Free energy of the spin-½ anisotropic XY ferromagnet in a field on the Cairo pentagonal lattice with two types of bond at T = 4

The infinite Cairo pentagonal lattice has sites A to F in each cell (x,y). With a bare letter meaning cell 0, the bonds of type 1 are the translates of A–B, A–C, A–E(0,−1), B–C(1,0), B–D, B–F(0,−1), C–E, D–E and E–F(−1,0); those of type 2 are the translates of D–F. Each site has Pauli matrices X, Y, Z, and H is the sum of −2 XᵢXⱼ − YᵢYⱼ over bonds of type 1, −XᵢXⱼ − (1/2) YᵢYⱼ over bonds of type 2 and −Zᵢ over sites. Bound f = −T ln tr e^(−H/T) per site.

Bounds are rounded outwards (lower ones down, upper ones up). Gaps and their scale Δ come from the printed numbers, and Δ is rounded up.

Cover the lattice with copies of a tile of N sites. The product of their Gibbs states gives Nf ≤ −T ln tr e^(−H_tile/T) + ⟨cut bonds⟩ (Gibbs–Bogoliubov).

The tile 1 = F(0,−1), 2 = A, 3 = B, 4 = C, 5 = D, 6 = E has the trace e^(3.38) + e^(3.31) + e^(2.44) + e^(2.31) + e^(2.10) + … ≈ 181.03, and the cut bonds average zero, so f ≤ −3.4657.

Now order the sites by y, then x, then letter. Give each a shield, a few earlier sites, and let h be its bonds to earlier sites plus its field. By strong subadditivity, f is at least the mean over sites of ⟨h⟩ − T[S(site and shield) − S(shield)]. Each term alone is at least −T ln λmax(R), where R is e^(−h/T) traced over the site.
A has the earlier neighbour E(0,−1), and R has eigenvalues 2.371, 2.414. Its shield then grows by F(0,−1), B(−1,0), F(−1,0).
B has the earlier neighbours A, F(0,−1), and R has eigenvalues 2.063, 2.340, 3.185, 3.462. Its shield then grows by F(−1,0), E(1,−1).
C has the earlier neighbours A, B(−1,0), and R has eigenvalues 2.063, 2.340, 3.185, 3.462. Its shield then grows by F(−1,0), B.
D has the earlier neighbour B, and R has eigenvalues 2.371, 2.414. Its shield then grows by F(−1,0), C, F(1,−1).
E has the earlier neighbours D, C, F(−1,0), and R has eigenvalues 2.371 (×2), 2.414 (×2), 2.759, 2.865, 5.110, 5.130. Its shield then grows by E(−1,0).
F has the earlier neighbour D, and R has eigenvalues 2.137, 2.148. Its shield then grows by E, B, F(1,−1).
So −(2/3) ln(2.414 × 3.462 × 3.462 × 2.414 × 5.130 × 2.148) gives f ≥ −4.44. The Markov entropy decomposition instead minimizes that mean over density matrices that agree wherever their images under H's symmetries overlap, with shields grown to k sites. Its gap to the best tiling's f ≤ −3.4657 is given relative to Δ = 1.09, the most that the best lower bound lets f lie below −T ln 2.
k | unknown averages | f ≥ | gap/Δ | time
1 | 81 | −4.1732 | 65% | 0.2 s
2 | 108 | −3.9948 | 49% | 0.3 s
3 | 299 | −3.8988 | 40% | 0.5 s
4 | 1359 | −3.8555 | 36% | 6 s

These are some uncertified averages in the density matrices that attain those bounds.
average | k = 1 | k = 2 | k = 4
⟨XX⟩ on A, B | 0.672 | 0.600 | 0.571
⟨YY⟩ on A, B | 0.175 | 0.196 | 0.164
⟨XX⟩ on A, C | 0.672 | 0.605 | 0.596
⟨YY⟩ on A, C | 0.169 | 0.190 | 0.181
⟨XX⟩ on B, D | 0.671 | 0.601 | 0.543
⟨YY⟩ on B, D | 0.177 | 0.184 | 0.180
⟨XX⟩ on D, F | 0.239 | 0.361 | 0.358
⟨YY⟩ on D, F | 0.120 | 0.103 | 0.099
⟨Z⟩ on A | 0.147 | 0.157 | 0.163

With translations as the only lattice symmetry, k = 2 gives −4.0795. For comparison, the high-temperature series −T ln 2 − (209/48)T⁻¹ + (4027/384)T⁻³ is no bound. It is set beside the bounds on f here.
T | k = 2 ≥ | tiles ≤ | series
16 | −11.410 | −11.276 | −11.360
8 | −6.179 | −5.911 | −6.069
4 | −3.995 | −3.465 | −3.697
2 | −3.448 | −2.572 | −2.253
1 | −3.423 | −2.352 | 5.440